A spin-7 Bose gas with collision energies 1, 0, 3, 3, 7, 5, 3, 6: bounds for all particle numbers

N bosons of spin f = 7 share one spatial mode, so each has 15 states. With n_F the number of pairs of total spin F = 0, 2, 4, 6, 8, 10, 12, 14,
H = n₀ + 3 n₄ + 3 n₆ + 7 n₈ + 5 n₁₀ + 3 n₁₂ + 6 n₁₄.
Bound the ground-state energy E_N for every N, and the energy per pair e = lim 2E_N/N².

Bounds are rounded outwards (lower ones down, upper ones up), and the certificate's constant and x_F terms down. Gaps and percentages come from the printed numbers, and pair fractions are rounded to sum to 1.

The energy per pair is linear in the fractions x_F of pairs with each F, and any condensate bounds it from above. In one Zeeman state the x_F are squared Clebsch–Gordan coefficients, and the energies are about 6 for |7⟩, 4.556 for |6⟩, 4.902 for |5⟩, 5.496 for |4⟩, 4.830 for |3⟩, 4.637 for |2⟩, 4.173 for |1⟩ and 4.142 for |0⟩. The lowest has x = (1/15, 56/663, 20412/230945, 1000/10659, 1750/17043, 285768/2414425, 3388/22287, 163592/557175). Among all superpositions of two Zeeman states, the following have the two lowest interior minima. The state √p |7⟩ + √(1 − p) |−7⟩ has at most 6 p² + 6 (1 − p)² + 2.90469 p(1 − p), which is at most 3.7262 at p = 1/2. The state √p |7⟩ + √(1 − p) |−6⟩ has at most 6 p² + (41/9) (1 − p)² + 5.45107 p(1 − p), which is at most 3.8995 at p = 0.359. A search over all 15 amplitudes finds nothing below the best of these, so e ≤ 3.7262, with x ≈ (0.06667, 0.22304, 0.15495, 0.04796, 0.00694, 0.00043, 0.00001, 0.50000).

For k = 1, …, 14, the rank-k multipole's square, N + 2 Σ R_k(F) n_F with the 6j symbol R_k(F) = 15{7 7 F; 7 7 k}, isn't negative. So G_k = Σ R_k(F) x_F ≥ −1/(N − 1), which tends to 0. Minimizing over the x_F under such conditions bounds e from below. Start from e ≥ 0 at x₂ = 1, and each time impose the violated one that gains most. Only the closest runners-up are named, and bounds come from the unrounded minima.
1. G₁ = (−56 x₀ − 53 x₂ − 46 x₄ − 35 x₆ − 20 x₈ − x₁₀ + 22 x₁₂ + 49 x₁₄)/56 is −53/56 there. Imposing G₁ ≥ 0 gives e ≥ 2.1200, at x₂ = 22/75 and x₁₂ = 53/75. In its place, G₃ (which was −0.69) would give 2.0029, G₅ (which was −0.30) would give 1.2740 and G₁₃ (which was −0.096) would give 0.4985.
2. G₃ = (−18564 x₀ − 12867 x₂ − 2549 x₄ + 6405 x₆ + 7890 x₈ + 81 x₁₀ − 8567 x₁₂ + 8281 x₁₄)/18564 is −0.529 there. Imposing G₃ ≥ 0 gives e ≥ 3.3494, at x₆ ≈ 0.441, x₁₂ ≈ 0.442 and x₁₄ ≈ 0.117. In its place, G₁₃ (which was −0.028) would give 2.2543, G₁₀ (which was −0.13) would give 2.2135 and G₁₂ (which was −0.077) would give 2.1879.
3. G₁₀ ≈ x₀ − 0.5065 x₂ + 0.3929 x₄ − 0.3331 x₆ + 0.2083 x₈ + 0.2637 x₁₀ + 0.0296 x₁₂ + 0.0003 x₁₄ is −0.134 there. Imposing G₁₀ ≥ 0 gives e ≥ 3.5506, at x₀ ≈ 0.111, x₆ ≈ 0.356, x₁₂ ≈ 0.276 and x₁₄ ≈ 0.257. In its place, G₄ (which was −0.24) would give 3.3507.
4. G₁₁ ≈ −x₀ + 0.4559 x₂ − 0.2299 x₄ − 0.0426 x₆ + 0.3713 x₈ + 0.1123 x₁₀ + 0.0069 x₁₂ + 5×10⁻⁵ x₁₄ is −0.124 there. Imposing G₁₁ ≥ 0 gives e ≥ 3.7066, at x₂ ≈ 0.128, x₄ ≈ 0.240, x₆ ≈ 0.103, x₁₂ ≈ 0.165 and x₁₄ ≈ 0.364. In its place, G₇ (which was −0.14) would give 3.6024.
5. G₁₂ ≈ x₀ − 0.2668 x₂ − 0.1796 x₄ + 0.4002 x₆ + 0.2117 x₈ + 0.0296 x₁₀ + 0.0011 x₁₂ + 5×10⁻⁶ x₁₄ is −0.036 there. Imposing G₁₂ ≥ 0 gives e ≥ 3.7218, at x₀ ≈ 0.06478, x₂ ≈ 0.22034, x₄ ≈ 0.15304, x₆ ≈ 0.05256, x₁₀ ≈ 0.01539 and x₁₄ ≈ 0.49389.
6. G₇ = (−8398 x₀ + 1121 x₂ + 2297 x₄ − 3027 x₆ + 2193 x₈ − 1531 x₁₀ + 2977 x₁₂ + 169 x₁₄)/8398 is −0.0053 there. Imposing G₇ ≥ 0 gives e ≥ 3.7225, at x₀ ≈ 0.061, x₂ ≈ 0.213, x₄ ≈ 0.156, x₆ ≈ 0.058, x₁₀ ≈ 0.018, x₁₂ ≈ 0.012 and x₁₄ ≈ 0.482.
All 14 now hold. As Σ x_F = 1,
x₀ + 3 x₄ + 3 x₆ + 7 x₈ + 5 x₁₀ + 3 x₁₂ + 6 x₁₄ ≥ 3.72257 + 1.1195 G₁ + 2.9005 G₃ + 3.5833 G₁₀ + 3.0186 G₁₁ + 0.86918 G₁₂ + 0.13645 G₇ + 0.35784 x₈,
so for every N, 3.72257 N(N − 1) − 11.62753 N ≤ 2E_N ≤ 3.7262 N(N − 1). This certificate is rounded.

Unrounded, the best condensate has, for k ≤ 8, G₁ = 0, G₂ ≈ 0.67, G₃ = 0, G₄ ≈ 0.26, G₅ = 0, G₆ ≈ 0.055, G₇ = 0, G₈ ≈ 0.0061. With its energy rounded up to 3.7262, the excess of 0.00363 over 3.72257 comes from the certificate's terms (multiplier times value in the unrounded state), led by 0.35784·0.00694 for x₈ (68%) and 3.5833·0.000306 for G₁₀ (30%). The other 2% is rounding and smaller terms.

Any q of the bosons have at least the q-particle ground energy, so that energy per pair also bounds e. It can be taken for the plain H, or after subtracting the best multiples of the G_k.
q | levels | e ≥, plain | e ≥, with G_k | gap | time
2 | 8 | 0.0000 | 3.7225 | 0.48% | 2 ms
3 | 32 | 2.3733 | 3.7225 | 0.48% | 0.3 s
4 | 126 | 2.3986 | 3.7225 | 0.48% | 0.8 s
Gaps are shares of 9/2 − 3.7262, the gain over the mean pair energy. So 3.7225 ≤ e ≤ 3.7262. With the energy capped at that upper bound, the linear program proves that the optimal condensate has 0.040 ≤ x₀ and a spin per boson, √(56 G₁), of at most 0.43.

At finite N, the bounds on E_N are:
N | ≥ (same certificate) | ≥ (linear program at this N) | ≤ (diagonalization) | ≤ (condensate)
4 | −1.0 | 11.7 | 14.4 | 22.4
5 | 8.1 | 23.0 | 29.6 | 37.3
6 | 20.9 | 37.7 | 44.6 | 55.9
8 | 57.7 | 78.4 | 89.2 | 104.4